Pairing of 6 active electrons in shells of a spherical metal cluster: quasi-spin bounds

Above five frozen levels, the model keeps three levels (2p, 1g, 2d) at ε = 0, 0.7, 2.3 (in model units), with room for Ω = 3, 9, 5 time-reversed pairs. All 6 electrons are paired (seniority 0). With p_j pairs in level j, and S₊ = Σ S_j₊ creating a pair in any state,
H = 1.4 p₂ + 4.6 p₃ − G S₊S₋, G = 0.06.
Bound the lowest energy E in this sector.

Bounds are rounded outwards (lower ones down, upper ones up), and the terms that go into them to the safe side. Gaps come from the printed numbers, unless stated otherwise.

The levels are quasi-spins 3/2, 9/2, 5/2, with S_j₊S_j₋ = p_j(Ω_j − p_j + 1). The Fermi sea p = (3, 0, 0) gives E ≤ 0 − 0.06·(3·1) = −0.18. The total quasi-spin is ≤ 17/2, so its Casimir gives S₊S₋ ≤ 3·15 = 45 and E ≥ 0 − 0.06·45 = −2.7. The state φ that attains 45 fills each level to 3/17, and has energy (3/17)·35.6 − 2.7 ≤ 3.5824.

Schur complement. The state φ draws 3 of 17 places without replacement, so its energy variance is (3·14/16)·[123.44/17 − (35.6/17)²] ≤ 7.54911. Orthogonal to φ the quasi-spin is ≤ 15/2, so S₊S₋ ≤ 2·14 and H ≥ 0 − 0.06·28 = −1.68. With φ's energy rounded down, the lower root of (3.58235 − E)(−1.68 − E) = 7.54911 gives E ≥ −2.8531.

Barta. No off-diagonal element of H is positive, so E is at least the least local energy Hψ/ψ of any ψ > 0. With the amplitude Π x_j^p_j on each placement of the 3 pairs, Hψ/ψ = Σ 2ε_j p_j − G[3 + (Σ p_j/x_j)(Σ (Ω_j − p_j) x_j)]. For x = 1, 0.1719, 0.05943, the five lowest of the 10 fillings p and the highest are
(0, 3, 0): 4.2 − 0.06·(3 + 17.45201·4.32855) ≥ −0.5126
(0, 0, 3): 13.8 − 0.06·(3 + 50.47956·4.66596) ≥ −0.5122
(3, 0, 0): 0 − 0.06·(3 + 3·1.84425) ≥ −0.5120
(0, 2, 1): 7.4 − 0.06·(3 + 28.46119·4.44102) ≥ −0.3639
(0, 1, 2): 10.6 − 0.06·(3 + 39.47038·4.55349) ≥ −0.3637
(2, 0, 1): 4.6 − 0.06·(3 + 18.82652·2.78482) ≥ 1.2742
So E ≥ −0.5126.

Two-level pieces. Write H as a sum of two pieces, each with one step of the spectrum and a share of G, so that E is at least the sum of their minima. With q pairs above level k, a piece is tridiagonal in q, for two quasi-spins that Perron–Frobenius makes maximal.
k | piece | quasi-spins | q | lowest ≥
1 | 1.4 q − 0.0594 S₊S₋ | 3/2, 7 | 0 to 3 | −0.45993
2 | 3.2 q − 0.0006 S₊S₋ | 6, 5/2 | 0 to 3 | −0.01802
Piece 1 has diagonal (−0.1782, 0.3308, 1.0774, 2.0616) and off-diagonal −0.0594·(√42, √104, √108). Shifted by 0.45993, its pivots are 0.282, 0.265, 0.151, 0.00097 > 0.
Piece 2 has diagonal (−0.018, 3.1838, 6.388, 9.5946) and off-diagonal −0.0006·(√150, √176, √108). Shifted by 0.01802, its pivots are 2.00×10⁻⁵, 0.502, 6.41, 9.6 > 0.
Summing both, E ≥ −0.4780.

Cauchy–Schwarz. With weights w = 0.512, 0.421, 0.067 of sum 1, S₊S₋ ≤ Σ S_j₊S_j₋/w_j, so H ≥ Σ f_j(p_j) with convex f_j:
f₁ = −(0.06/0.512) p(4 − p), increments −0.3516, −0.1172, 0.1172
f₂ = 1.4 p − (0.06/0.421) p(10 − p), increments 0.1173, 0.4024, 0.6874, 0.9724, …, 2.3976
f₃ = 4.6 p − (0.06/0.067) p(6 − p), increments 0.1224, 1.9134, 3.7045, 5.4955, 7.2866
The 3 smallest increments end at 0.1172 (next: 0.1173) and give p = (3, 0, 0), so E ≥ −0.35157 + 0 + 0 ≥ −0.3516.

The projected BCS state (S₁₊ + 0.086 S₂₊ + 0.026 S₃₊)³|0⟩/3! has a squared norm of about 1.22, the t³ coefficient of (1 + t)³ (1 + 0.007396 t)⁹ (1 + 0.000676 t)⁵. It has ⟨p⟩ ≈ 2.82, 0.175, 0.00892 and, from unrounded values, Σ 2ε_j⟨p_j⟩ ≤ 0.285355 and ⟨S₊S₋⟩ ≥ 10.338234, so E ≤ 0.285355 − 0.06·10.338234 ≤ −0.33493. Barta's least and greatest local energies Hψ/ψ for a converged ψ > 0 (10 components, 9 ms) give −0.33934 ≤ E ≤ −0.33933, with ⟨p⟩ ≈ 2.81, 0.185, 0.00932. That upper bound is a gain of 0.15933 on the sea, of which this projected state misses 2.8%.

The column G = 0.06 gives the gap from each lower bound above to −0.33933, as a share of that gain. The other two use their own gains, and retuned, unrounded bounds.
method | G = 0.015 | G = 0.06 | G = 0.24 | time
Casimir | 10791% | 1482% | 90% | <1 ms
Schur | 24784% | 1578% | 48% | <1 ms
Barta | 186% | 109% | 2.8% | 30 ms
two-level pieces | 40% | 87% | 11% | 20 ms
Cauchy–Schwarz | 0.064% | 7.7% | 18% | 50 ms